Lower bounds from smaller clusters, for charges (+2, −1, +2, −1, −2) of masses (∞, 5, 1.5, 1.5, 1) in a plane

Five point charges move in a continuous plane, with H = Σ pᵢ²/2mᵢ + Σᵢ<ⱼ qᵢqⱼ/rᵢⱼ and ħ = 1. Particles 1 to 5 have charges +2, −1, +2, −1, −2 and masses ∞, 5, 1.5, 1.5, 1. E is the bottom of the spectrum. Labels such as 12 name groups of particles. Bound E by splitting H.

Bounds are rounded outwards (lower ones down, upper ones up). Gaps, and percentages of them, come from the printed numbers.

If H is split into pieces, E is at least the sum of their ground energies. An attraction −g/r with kinetic energy νk²/2, where the momentum k is conjugate to the separation, has the ground energy −2g²/ν. An isolated pair has ν = 1/mᵢ + 1/mⱼ:
attracting pairs | g | ν | energy alone
12 | 2 | 0.2 | −40
14 | 2 | 2/3 | −12
15 | 4 | 1 | −32
23 | 2 | 13/15 | −9.231
34 | 2 | 4/3 | −6
35 | 4 | 5/3 | −19.2

Drop the repulsions (13, 24, 25, 45) and divide each particle's kinetic energy equally among its attractions. Rounded down, the pairs get ν₁₂ = 0.1; ν₁₄ = 1/3; ν₁₅ = 0.5; ν₂₃ = 0.3222; ν₃₄ = 5/9; ν₃₅ = 13/18, so E ≥ −2[4/0.1 + 4/(1/3) + 16/0.5 + 4/0.3222 + 4/(5/9) + 16/(13/18)] ≥ −251.54. Better, particle 2 gives all to 12; 3 gives 0.5 to 23 and 0.5 to 35; 4 gives 0.5 to 14 and 0.5 to 34; 5 gives 0.67 to 15 and 0.33 to 35. Then ν₁₂ = 0.2; ν₁₄ = ν₂₃ = ν₃₄ = 1/3; ν₁₅ = 0.67; ν₃₅ = 0.6633, and E ≥ −2[4/0.2 + 3 × 4/(1/3) + 16/0.67 + 16/0.6633] ≥ −208.01.

Any combination Σcₙpₙ with cⱼ − cᵢ = 1 (and c₁ = 0) is conjugate to the separation of i and j. A semidefinite program picks
k₁₂ = p₂ + 0.21p₃ + 0.05p₄ + 0.06p₅, ν₁₂ = 0.1866
k₁₄ = 0.01p₂ + 0.11p₃ + p₄ + 0.03p₅, ν₁₄ = 0.452
k₁₅ = 0.01p₂ + 0.21p₃ + 0.05p₄ + p₅, ν₁₅ = 0.749
k₂₃ = −0.17p₂ + 0.83p₃ + 0.12p₄ + 0.17p₅, ν₂₃ = 0.406
k₃₄ = −0.02p₂ − 0.4p₃ + 0.6p₄ − 0.08p₅, ν₃₄ = 0.552
k₃₅ = −0.02p₂ − 0.51p₃ − 0.07p₄ + 0.49p₅, ν₃₅ = 0.949
To three decimals, Σνk² is 0.199p₂² + 0.662p₃² + 0.664p₄² + 0.993p₅² − 0.004p₂·p₃ + 0.001p₂·p₄ − 0.003p₂·p₅ + 0.003p₃·p₄ − 0.002p₃·p₅ + 0.002p₄·p₅, and twice the kinetic energy is 0.2p₂² + 0.667p₃² + 0.667p₄² + p₅². Unrounded, the latter minus the former is positive semidefinite. So E ≥ −2[4/0.1866 + 4/0.452 + 16/0.749 + 4/0.406 + 4/0.552 + 16/0.949] ≥ −171.22.

A triple can also keep part of a repulsion. Each takes a positive part of the kinetic form, which fixes its three ν (rounded here, with their shares of the isolated values; the rest of each is spent in triples that lack that pair). Its energy is at least inf (hφ)/φ for its Hamiltonian h and any φ > 0 (Barta). Here log φ is a polynomial of 255 terms in compactified distances, and Bernstein expansions verify the infimum. With optimized shares:
124: potential −0.44/r₁₂ − 1.18/r₁₄ + 0.92/r₂₄, with ν₁₂ = 0.04294 (21%), ν₁₄ = 0.28019 (42%), ν₂₄ = 0.27034 (31%). Its pair 14 alone would have −9.939, and the triple is above −10.114.
125: potential −0.88/r₁₂ − 1.88/r₁₅ + 1.64/r₂₅, with ν₁₂ = 0.08344 (42%), ν₁₅ = 0.35990 (36%), ν₂₅ = 0.35335 (29%). Its pair 15 alone would have −19.64, and the triple is above −19.904.
145: potential −0.48/r₁₄ − 0.4/r₁₅ + 0.52/r₄₅, with ν₁₄ = 0.12239 (18%), ν₁₅ = 0.08807 (8.8%), ν₄₅ = 0.14145 (8.5%). Its pair 14 alone would have −3.765, and the triple is above −3.822.
123: potential −0.68/r₁₂ − 1.7/r₂₃ + 1.48/r₁₃, with ν₁₂ = 0.07201 (36%), ν₂₃ = 0.40296 (46%), ν₁₃ = 0.16165 (24%). Its pair 23 alone would have −14.34, and the triple is above −14.615.
234: potential −0.06/r₂₃ − 0.12/r₃₄ + 0.08/r₂₄, with ν₂₃ = 0.02038 (2.4%), ν₃₄ = 0.05016 (3.8%), ν₂₄ = 0.00955 (1.1%). Its pair 34 alone would have −0.574, and the triple is above −0.609.
235: potential −0.24/r₂₃ − 0.36/r₃₅ + 0.36/r₂₅, with ν₂₃ = 0.07509 (8.7%), ν₃₅ = 0.12666 (7.6%), ν₂₅ = 0.00895 (0.75%). Its pair 35 alone would have −2.046, and the triple is above −2.076.
345: potential −1.44/r₃₄ − 1.04/r₃₅ + 1.48/r₄₅, with ν₃₄ = 0.5416 (41%), ν₃₅ = 0.3330 (20%), ν₄₅ = 0.0872 (5.2%). Its pair 34 alone would have −7.657, and the triple is above −7.823.
134: potential −0.34/r₁₄ − 0.44/r₃₄ + 0.28/r₁₃, with ν₁₄ = 0.1445 (22%), ν₃₄ = 0.2201 (17%), ν₁₃ = 0.0151 (2.3%). Its pair 34 alone would have −1.759, and the triple is above −2.860, by a smaller φ of 71 terms.
135: potential −1.72/r₁₅ − 2.6/r₃₅ + 2.24/r₁₃, with ν₁₅ = 0.5038 (50%), ν₃₅ = 0.8981 (54%), ν₁₃ = 0.1016 (15%). Its pair 35 alone would have −15.05, and the triple is above −16.593.
So E ≥ −10.114 − 19.904 − 3.822 − 14.615 − 0.609 − 2.076 − 7.823 − 2.860 − 16.593 ≥ −78.42.

From above, 300 correlated Gaussians give E ≤ −65.17, in ball arithmetic. Relative to that energy:
pieces | E ≥ | gap | seconds
pairs, equal shares | −251.54 | 286% | –
pairs, tuned shares | −208.01 | 219% | –
pairs, mixed momenta | −171.22 | 163% | 0.05
triples | −78.42 | 20% | 580
Thus −78.42 ≤ E ≤ −65.17, from the row for triples. Triples close 88% of the gap that pairs leave.

The rest is uncertified. The triples' own trial energies add up to −77.05, so up to about 10% of their gap comes from bounding them, and the rest from the splitting. With the repulsions dropped, the best triples would give about −162. In the Gaussian state the repulsion is 19.5 (13), 5.49 (24), 14.2 (25) and 7.72 (45), or 44% of the pairs' gap of 106.05. Each triple's mean in that state exceeds its bound. The last column is the loss, relative to |E|, of the best splitting without that triple and its copies.
triple | mean | excess, over all copies | loss without it
124 | −9.411 | 0.703 | 3.4%
125 | −18.047 | 1.857 | 14%
145 | −2.589 | 1.233 | under 0.5%
123 | −13.002 | 1.613 | 11%
234 | −0.189 | 0.420 | under 0.5%
235 | −0.433 | 1.643 | 0.58%
345 | −5.471 | 2.352 | 6.0%
134 | −1.780 | 1.080 | under 0.5%
135 | −14.251 | 2.342 | 18%

The relaxations' optimal ⟨1/r⟩, beside the Gaussian state's:
pairs | coupling | pairs' optimum | triples' optimum | Gaussians
12 | −2 | 42.9 | 28 | 37.9
13 | +4 | dropped | 4.7 | 4.87
14 | −2 | 17.7 | 9.6 | 6.11
15 | −4 | 21.4 | 12 | 8.59
23 | −2 | 19.7 | 9.9 | 5.24
24 | +1 | dropped | 3.9 | 5.49
25 | +2 | dropped | 4.2 | 7.09
34 | −2 | 14.5 | 7.6 | 4.90
35 | −4 | 16.9 | 8.9 | 8.62
45 | +2 | dropped | 3.2 | 3.86